Quenched free energy of a disordered copolymer at an interface

A directed polymer runs through four layers, and at each step stays, with weight x, or moves to an adjacent one. The new monomer gains the weight u in the first two layers or v in the last two. Steps are independently of type A with v = 6 or B with v = 4, with probabilities 2/3 and 1/3, and x = 2 and u = 2 throughout. Bound γ = lim ⟨ln Z⟩/N = −βf per step.

Bounds are rounded outwards (lower ones down, upper ones up), as are the least and greatest ratios below. Gaps come from the printed numbers.

The state is the layer. From the old state (row) to the new (column), the transfer matrices are A = [4 2 0 0; 2 4 6 0; 0 2 12 6; 0 0 6 12] and B = [4 2 0 0; 2 4 4 0; 0 2 8 4; 0 0 4 8].

By Jensen, averaging Z itself bounds γ from above: (2/3)A + (1/3)B = [12 6 0 0; 6 12 16 0; 0 6 32 16; 0 0 16 32]/3 has the characteristic polynomial 9λ⁴ − 264λ³ + 2316λ² − 7040λ + 5120 and top eigenvalue 16.4575, so γ ≤ 2.8008. Multiplying each type's matrix by some c > 0 only adds ⟨ln c⟩ to γ, but can improve this annealed bound (Morita). Annealing shifts the types' frequencies to 0.747 and 0.253, and c = (2, 3) counters that. It gives [28 14 0 0; 14 28 36 0; 0 14 72 36; 0 0 36 72]/3, with eigenvalue 37.0832, and subtracting (2/3) ln 2 + (1/3) ln 3 leaves γ ≤ 2.7849. Such weights on runs of 2, 3 and 4 steps give 2.7848278, 2.7848278 and 2.7848278. From below, ln Z is convex in the entries' logarithms, so each entry may be replaced by its geometric mean: [4 2 0 0; 2 4 5.241483 0; 0 2 10.48297 5.241483; 0 0 5.241483 10.48297] has eigenvalue 16.1851, and γ ≥ 2.7840.

End the product of matrices with the column e = (1, 1, 4, 3), which doesn't change γ. A step M after the k steps W multiplies Z by a weighted mean of the ratios of WMe's components to We's, whatever came earlier. So the mean logarithms of the least and greatest ratio bound γ.
k = 0: Ae = (6, 30, 68, 60): 6 to 30; Be = (6, 22, 46, 40): 6 to 22. So ln 6 ≤ γ ≤ (2/3) ln 30 + (1/3) ln 22, or 1.791 ≤ γ ≤ 3.298.
k = 1: AAe = (84, 540, 1236, 1128): 14 to 94/5; ABe = (68, 376, 836, 756): 34/3 to 63/5; BAe = (84, 404, 844, 752): 14 to 94/5; BBe = (68, 284, 572, 504): 34/3 to 142/11. So (2/3) ln 14 + (1/3) ln(34/3) ≤ γ ≤ (2/3) ln(94/5) + (2/9) ln(63/5) + (1/9) ln(142/11), or 2.568 ≤ γ ≤ 2.804.
k = 2: AAAe = (1416, 9744, 22680, 20952): 118/7 to 873/47; AABe = (1024, 6656, 15320, 14088): 256/21 to 587/47; ABAe = (1144, 6848, 15448, 14088): 286/17 to 1174/63; ABBe = (840, 4704, 10456, 9480): 210/17 to 790/63; BAAe = (1416, 7272, 15480, 13968): 118/7 to 873/47; BABe = (1024, 4984, 10464, 9392): 256/21 to 587/47; BBAe = (1144, 5160, 10568, 9392): 286/17 to 1174/63; BBBe = (840, 3560, 7160, 6320): 210/17 to 790/63. So 2.717 ≤ γ ≤ 2.791.
k = 3: AAAAe = (25152, 177888, 417360, 387504): 1048/59 to 1794/97; AAABe = (17408, 120592, 281680, 260976): 12.293 to 12.456; AABAe = (18272, 122368, 283600, 261744): 571/32 to 18.580; AABBe = (12768, 83232, 191760, 176496): 399/32 to 12.529; ABAAe = (20208, 124800, 284112, 260496): 17.664 to 18.491; ABABe = (14064, 84768, 191888, 175488): 12.293 to 12.457; ABBAe = (14896, 86336, 193488, 176112): 266/15 to 18.578; ABBBe = (10480, 58880, 130960, 118800): 262/21 to 990/79; BAAAe = (25152, 132528, 284736, 258336): 1048/59 to 1794/97; BAABe = (17408, 89952, 192224, 173984): 12.293 to 12.456; BABAe = (18272, 91472, 193632, 174496): 571/32 to 18.580; BABBe = (12768, 62320, 130976, 117664): 399/32 to 12.529; BBAAe = (20208, 93840, 194256, 173664): 17.664 to 18.491; BBABe = (14064, 63840, 131248, 116992): 12.293 to 12.457; BBBAe = (14896, 65200, 132432, 117408): 266/15 to 18.578; BBBBe = (10480, 44560, 89680, 79200): 262/21 to 990/79. The unrounded ratios give 2.755 ≤ γ ≤ 2.788.

Gaps are relative to the plain annealed bound's excess over the last row's midpoint, 0.0160.
k | sequences | γ ≥ | γ ≤ | gap | time
3 | 16 | 2.755 | 2.788 | 206% | <0.01 s
4 | 32 | 2.771 | 2.786 | 94% | <0.01 s
5 | 64 | 2.7787 | 2.7854 | 42% | <0.01 s
6 | 128 | 2.7820 | 2.7851 | 19% | <0.01 s
7 | 256 | 2.7835 | 2.7850 | 9.4% | <0.01 s
8 | 512 | 2.78426 | 2.78488 | 3.9% | <0.01 s
10 | 2,048 | 2.78471 | 2.78484 | 0.81% | 0.01 s
12 | 8,192 | 2.784804 | 2.784830 | 0.16% | 0.05 s
14 | 32,768 | 2.7848230 | 2.7848282 | 0.033% | 0.2 s
16 | 131,072 | 2.7848268 | 2.7848279 | 0.0069% | 0.8 s
18 | 524,288 | 2.78482758 | 2.78482780 | 0.0014% | 3 s

The periodic chain ABA = [112 120 192 48; 128 288 1104 672; 80 392 2304 1920; 24 240 1944 2016] grows at 2.7846 per step, below γ. Long pure stretches, with eigenvalues 18.4386 and 12.5271, give 2.7856, above γ.